A one-dimensional cluster ABCD with contact forces

The real line holds one particle A of mass 2, one particle B of mass 1, one particle C of mass 2 and one particle D of mass 2. H = Σpᵢ²/2mᵢ + Σgᵢⱼδ(xᵢ − xⱼ) over six pairs (ħ = 1), where g(AB) = −1, g(AC) = −3, g(AD) = 1, g(BC) = 1, g(BD) = −2 and g(CD) = −3. Is ABCD stable, and where is the bottom E of its spectrum?

Decimal bounds, including those on the margin of stability, are rounded outwards (lower ones down, upper ones up). Percentages come from the printed bounds.

A pair of reduced mass μ has the cusp exp(−κ|x|), with κ = −μg: κ(AB) = 1 × 2/3 = 2/3, κ(AC) = 3 × 1 = 3, κ(AD) = −1 × 1 = −1, κ(BC) = −1 × 2/3 = −2/3, κ(BD) = 2 × 2/3 = 4/3 and κ(CD) = 3 × 1 = 3. So AB is bound at −½ × 2/3 × 1 = −1/3, AC is bound at −½ × 3 × 3 = −9/2, BD is bound at −½ × 4/3 × 2 = −4/3 and CD is bound at −½ × 3 × 3 = −9/2.

Hall–Post: the internal kinetic energy is the sum of the pairs' relative ones with weights (mᵢ + mⱼ)/7, and each weight divides that pair's energy. Dropping the AD and BC repulsion leaves E ≥ −(1/3)/(3/7) − (9/2)/(4/7) − (4/3)/(3/7) − (9/2)/(4/7) = −707/36 ≥ −19.6389.

Barta: E is at least the least Hψ/ψ of any positive ψ. The product ψ of the six cusps cancels every δ, and decays in each gap at the rate a = Σκ of the pairs spanning it. With vᵢ = −∂ᵢ ln ψ/mᵢ, the twelve orderings up to reflection have
ordering | a | v | Hψ/ψ = −Σ½mv² | probability
ABCD | 8/3, 8/3, 10/3 | −4/3, 0, −1/3, 5/3 | −14/3 | 4/55
ABDC | 8/3, 8/3, 16/3 | −4/3, 0, −4/3, 8/3 | −32/3 | 1/22
ACBD | 8/3, 2, 10/3 | −4/3, 1/3, −4/3, 5/3 | −50/9 | 16/165
ACDB | 8/3, 2, 4/3 | −4/3, 1/3, 1/3, 4/3 | −26/9 | 8/33
ADBC | 8/3, 8, 16/3 | −4/3, −8/3, 8/3, 8/3 | −176/9 | 1/66
ADCB | 8/3, 8, 4/3 | −4/3, −8/3, 10/3, 4/3 | −188/9 | 2/33
BACD | 4/3, 8/3, 10/3 | −4/3, −2/3, −1/3, 5/3 | −38/9 | 8/55
BADC | 4/3, 8/3, 16/3 | −4/3, −2/3, −4/3, 8/3 | −92/9 | 1/11
BCAD | 4/3, 8, 10/3 | −4/3, −10/3, 7/3, 5/3 | −182/9 | 8/165
BDAC | 4/3, 2, 16/3 | −4/3, −1/3, −5/3, 8/3 | −98/9 | 4/33
CABD | 16/3, 2, 10/3 | −8/3, 5/3, −4/3, 5/3 | −122/9 | 8/165
CBAD | 16/3, 8, 10/3 | −8/3, −8/3, 7/3, 5/3 | −170/9 | 2/165
The least value, in ADCB, proves E ≥ −188/9 ≥ −20.8889. The probabilities go as 1/Πa, and averaging gives E ≤ −376/45 ≤ −8.3555.

The v need not be a gradient. Squaring ∂ᵢ + mᵢvᵢ proves E ≥ −max Σ½mv² whenever the separation speeds of two neighbours, before and after their exchange, add up to at least −2g: 2 for AB, 6 for AC, −2 for AD, −2 for BC, 4 for BD and 6 for CD. The optimum rounds to this, with v reversed and negated in mirror images.
ordering | v | Σ½mv²
ABCD | −2, −0.12, −0.33, 2.39 | 9.8282
ABDC | −1.6, −0.53, −0.7, 2.58 | 9.84685
ACBD | −2.05, 0.53, −1.26, 2.14 | 9.8568
ACDB | −2.29, −0.28, 1.51, 2.11 | 9.82865
ADBC | −0.81, −1.97, 2.2, 1.69 | 9.8131
ADCB | −0.76, −1.93, 2.28, 0.79 | 9.81295
BACD | −1.78, −1.66, 0.23, 2.33 | 9.8216
BADC | −1.48, −0.55, −1.31, 2.59 | 9.8219
BCAD | −0.83, −2.32, 1.79, 0.96 | 9.85255
BDAC | −1.61, −0.24, −1.48, 2.51 | 9.84415
CABD | −2.31, 1.11, −0.96, 1.67 | 9.8179
CBAD | −1.72, −2.23, 1.84, 1 | 9.83045
In ACDB, for instance, AC has 2.01 + 3.99 = 6 with CADB, CD has 1.79 + 4.21 = 6 with ADCB and DB has 0.6 + 3.4 = 4 with ACBD. Hence E ≥ −9.8568.

For an upper bound, let the rate in a gap depend freely on the two groups that it separates: a = 3.4 for A–BCD, 1.6 for B–ACD, 5.2 for C–ABD, 3.8 for D–ABC, 3.6 for AB–CD, 3.1 for AC–BD and 7.1 for AD–BC.
ordering | probability, rounded to sum to 1 | v | Σ½mv² | contacts Σga
ABCD | 0.0672 | −1.7, −0.2, −0.1, 1.9 | 6.530 | −3.4 + 3.6 − 11.4 = −11.2
ABDC | 0.0491 | −1.7, −0.2, −0.8, 2.6 | 10.31 | −3.4 − 7.2 − 15.6 = −26.2
ACBD | 0.0781 | −1.7, 0.15, −0.7, 1.9 | 6.768 | −10.2 + 3.1 − 7.6 = −14.7
ACDB | 0.1854 | −1.7, 0.15, 0.75, 1.6 | 4.755 | −10.2 − 9.3 − 3.2 = −22.7
ADBC | 0.0249 | −1.7, −1.85, 1.9, 2.6 | 14.88 | 3.4 − 14.2 + 5.2 = −5.6
ADCB | 0.0810 | −1.7, −1.85, 2.75, 1.6 | 15.16 | 3.4 − 21.3 + 1.6 = −16.3
BACD | 0.1429 | −1.6, −1, −0.1, 1.9 | 5.900 | −1.6 − 10.8 − 11.4 = −23.8
BADC | 0.1044 | −1.6, −1, −0.8, 2.6 | 9.680 | −1.6 + 3.6 − 15.6 = −13.6
BCAD | 0.0724 | −1.6, −2.75, 1.65, 1.9 | 15.18 | 1.6 − 21.3 + 3.8 = −15.9
BDAC | 0.1212 | −1.6, −0.75, −1.05, 2.6 | 9.705 | −3.2 + 3.1 − 15.6 = −15.7
CABD | 0.0511 | −2.6, 1.05, −0.7, 1.9 | 11.72 | −15.6 − 3.1 − 7.6 = −26.3
CBAD | 0.0223 | −2.6, −1.9, 1.65, 1.9 | 14.90 | 5.2 − 7.1 + 3.8 = 1.9
The unrounded entries give E ≤ −9.0187, and sums of 3, 8 and 24 such functions give −9.1090, −9.2264 and −9.2775 (0.68 s).

Against E ≤ −9.2775, relative gaps are 112% for Hall–Post, 125% for Barta and 6.0% for the unrounded v, whose bound is −9.8312 (0.098 s). Dropping the AD repulsion lowers that to −11.213. Dropping the BC repulsion lowers that to −10.860. Uncertified, the optimum's multipliers (and the trial state) give probability 0.139 (0.172) to ACDB, 0.113 (0.140) to BACD and 0.126 (0.116) to BDAC, the trial state's three likeliest orderings, while ⟨δ⟩ is 0.99 (1.06) for AB, 2.98 (2.87) for AC, 1.03 (1.37) for AD, 0.80 (0.92) for BC, 1.34 (1.34) for BD and 2.96 (2.83) for CD.

The same bound on the fragments gives thresholds of at least −8.4243 for B + ACD, −35/6 for AC + BD, at least −5.2767 for A + BCD, −29/6 for AB + CD, at least −4.5303 for D + ABC, at least −1.6345 for C + ABD and 0 for AD + BC. So ABCD is stable, by at least 0.8532, or about 9.2% of |E|.